The spin population of S in H₂S⁺ from energy bounds alone

H₂S⁺ lies in the yz plane, with z pointing from S along the bisector of its two equal bonds. It has S–H = 1.37 Å and ∠HSH = 93°. Ĥ is the Coulomb Hamiltonian of 7 electrons (10 more are frozen) in 6 orbitals: 4a₁² 2b₂² 5a₁² 2b₁¹ of Hartree–Fock (ROHF) in cc-pVDZ, and the 2 virtual combinations closest to the STO-3G space. Its rounded integrals define a finite-basis problem, not the continuum one. Energies are in mEh, with totals counted from E(ROHF) = −398.351 Eh. The spin-averaged Fock levels are 4a₁ −1314 (77% on S), 2b₂ −910 (53% on S), 5a₁ −828 (81% on S), 2b₁ −544 (100% on S), 3b₂ 36 (53% on H) and 6a₁ 104 (58% on H). Percentages are uncertified weights of orbitals on sets of like atoms and, below, of vectors in excitations i → a of the ROHF determinant (only the largest are listed).

ψ is the lowest of 49 ²B₁ states (in C₂v), and A is the spin population of S, n↑ − n↓ on that atom for the largest S_z. Operators are projected on these states. Atomic orbitals are the valence STO-3G functions, projected on the active orbitals and Löwdin-orthogonalized. Enclose ⟨A⟩ in ψ from the concavity of the lowest energy of Ĥ + λA, using a sharp floor under the second level and these trial states, found anew at each λ in fixed orbitals: Ritz vectors in the Hartree–Fock determinant's Krylov spaces. Bounds are rounded outwards. Widths are taken from the printed bounds; other table entries, intermediate steps and diagnostics use unrounded values.

As exceptions, the worked example's bounds on ⟨A⟩, its δ, each λ* and ratios quoted in the text come from the printed numbers. The Ritz bound U is rounded up, and Temple's L down.

The ROHF value is 1. A's spectrum lies between A₋ = −1 and A₊ = 3. With ψ as a trial state, the lowest ²B₁ level of Ĥ + λ(A − 1) obeys E₀(λ) ≤ E₀(0) + λ(⟨A⟩ − 1). So ⟨A⟩ is enclosed by a Ritz bound U ≥ E₀(0) and Temple's L = E − σ²/(β − E) ≤ E₀(±λ), where E and σ are a trial state's mean energy and spread. β is the second level (at λ = 0, 66% 2b₂ → 3b₂) rounded down, and is proved by an untimed Cholesky factorization after lifting the lowest state. λ is in mEh.

Krylov 4 (4 functions) has U = −36.423. At λ = 20, L = −35.3543 − 10.469²/(433 + 35.3543) ≈ −35.589, so ⟨A⟩ ≥ 1 + (−35.589 + 36.423)/20 ≈ 1.041. At λ = −20, L = −38.0272 − 19.085²/(460 + 38.0272) ≈ −38.759, so ⟨A⟩ ≤ 1 + (−36.423 + 38.759)/20 ≈ 1.117.
λ | E | σ | β | L | ⟨A⟩
−100 | −49.278 | 30.3 | 503 | −50.938 | ≤ 1.146
−50 | −41.396 | 25.0 | 479 | −42.595 | ≤ 1.124
−20 | −38.027 | 19.1 | 460 | −38.759 | ≤ 1.117
−10 | −37.159 | 16.8 | 453 | −37.735 | ≤ 1.132
−5 | −36.775 | 15.6 | 450 | −37.278 | ≤ 1.171
0 | −36.424 | 14.5 | 446 | −36.860 | –
5 | −36.106 | 13.4 | 443 | −36.480 | ≥ 0.988
10 | −35.822 | 12.3 | 439 | −36.142 | ≥ 1.028
20 | −35.354 | 10.5 | 433 | −35.589 | ≥ 1.041
50 | −34.764 | 9.34 | 412 | −34.960 | ≥ 1.029
100 | −36.801 | 23.4 | 380 | −38.120 | ≥ 0.983

Summed over excited states, the uncertified curvature −E₀″(0) is χ = 2×0.560²/483 (66% 2b₂ → 3b₂) + 2×0.135²/966 (66% 4a₁ → 6a₁) + … ≈ 0.00137. If the uncertainty δ = U − L(0) = 0.437 and χ stayed constant, ±λ would give a width of 2δ/λ + χλ, which is least, 0.069, at λ* = √(0.874/0.00137) ≈ 25. Of the actual 0.076, rounding aside, about 37% comes from curvature, 34% from the errors of L and the rest from the error of U. Upper bounds E cannot replace L: doing so at λ = ±5 would claim [1.0635, 1.0702], and miss the true 1.0730.

For each trial space, trying round λ in a range set by λ*, the excitation gap and A's spread, and with the width in units of 0.0730, the distance from ROHF's 1.0000 to the uncertified true 1.0730:
trial | dimension | ms each | δ | λ* | best λ tried | lower | upper | width
ROHF | 1 | <0.1 | 110 | 400 | ±200 | 0.1 | 1.8 | 23
Krylov 2 | 2 | 0.1 | 9.6 | 120 | ±100 | 0.88 | 1.24 | 4.9
Krylov 4 | 4 | 0.2 | 0.44 | 25 | ±20 | 1.041 | 1.117 | 1.0
Krylov 6 | 6 | 0.3 | 0.022 | 5.7 | ±5 | 1.065 | 1.081 | 0.22
Krylov 8 | 8 | 0.5 | 0.00068 | 1.0 | ±1 | 1.0716 | 1.0744 | 0.038

From Krylov 4 to Krylov 8, δ shrinks 650-fold and the width 27-fold. The ROHF value, 1.0000, is first excluded by Krylov 4, and Krylov 8 proves that correlation in this space raises ⟨A⟩ by 0.0716 to 0.0744. ⟨A⟩ is positive, as ROHF is the first to prove. Of the uncertified shift, 0.0730, changes of spin occupation (chiefly 4a₁ +0.002, 2b₂ +0.002 and 2b₁ −0.005) supply −0.0024. The other 0.0754 is off-diagonal, A_pq times the spin density matrix, with its largest terms from 2b₂–3b₂ (2×0.499×0.0386 ≈ 0.039), 4a₁–6a₁ (2×0.366×0.0398 ≈ 0.029) and 5a₁–6a₁ (2×0.330×0.0121 ≈ 0.0080).

Varying S–H, with new orbitals but λ kept near its best value above, Krylov 8 gives:
S–H | ROHF value | β − U | δ | λ | lower | upper
1.20 Å | 1 | 621 | 0.00017 | ±0.5 | 1.0577 | 1.0590
1.37 Å | 1 | 483 | 0.00068 | ±1 | 1.0716 | 1.0744
1.60 Å | 1 | 335 | 0.0062 | ±2 | 1.099 | 1.111
1.80 Å | 1 | 242 | 0.044 | ±5 | 1.132 | 1.164
2.20 Å | 1 | 135 | 0.87 | ±5 | 1.09 | 1.47

So ⟨A⟩ rises at each step up to 1.80 Å.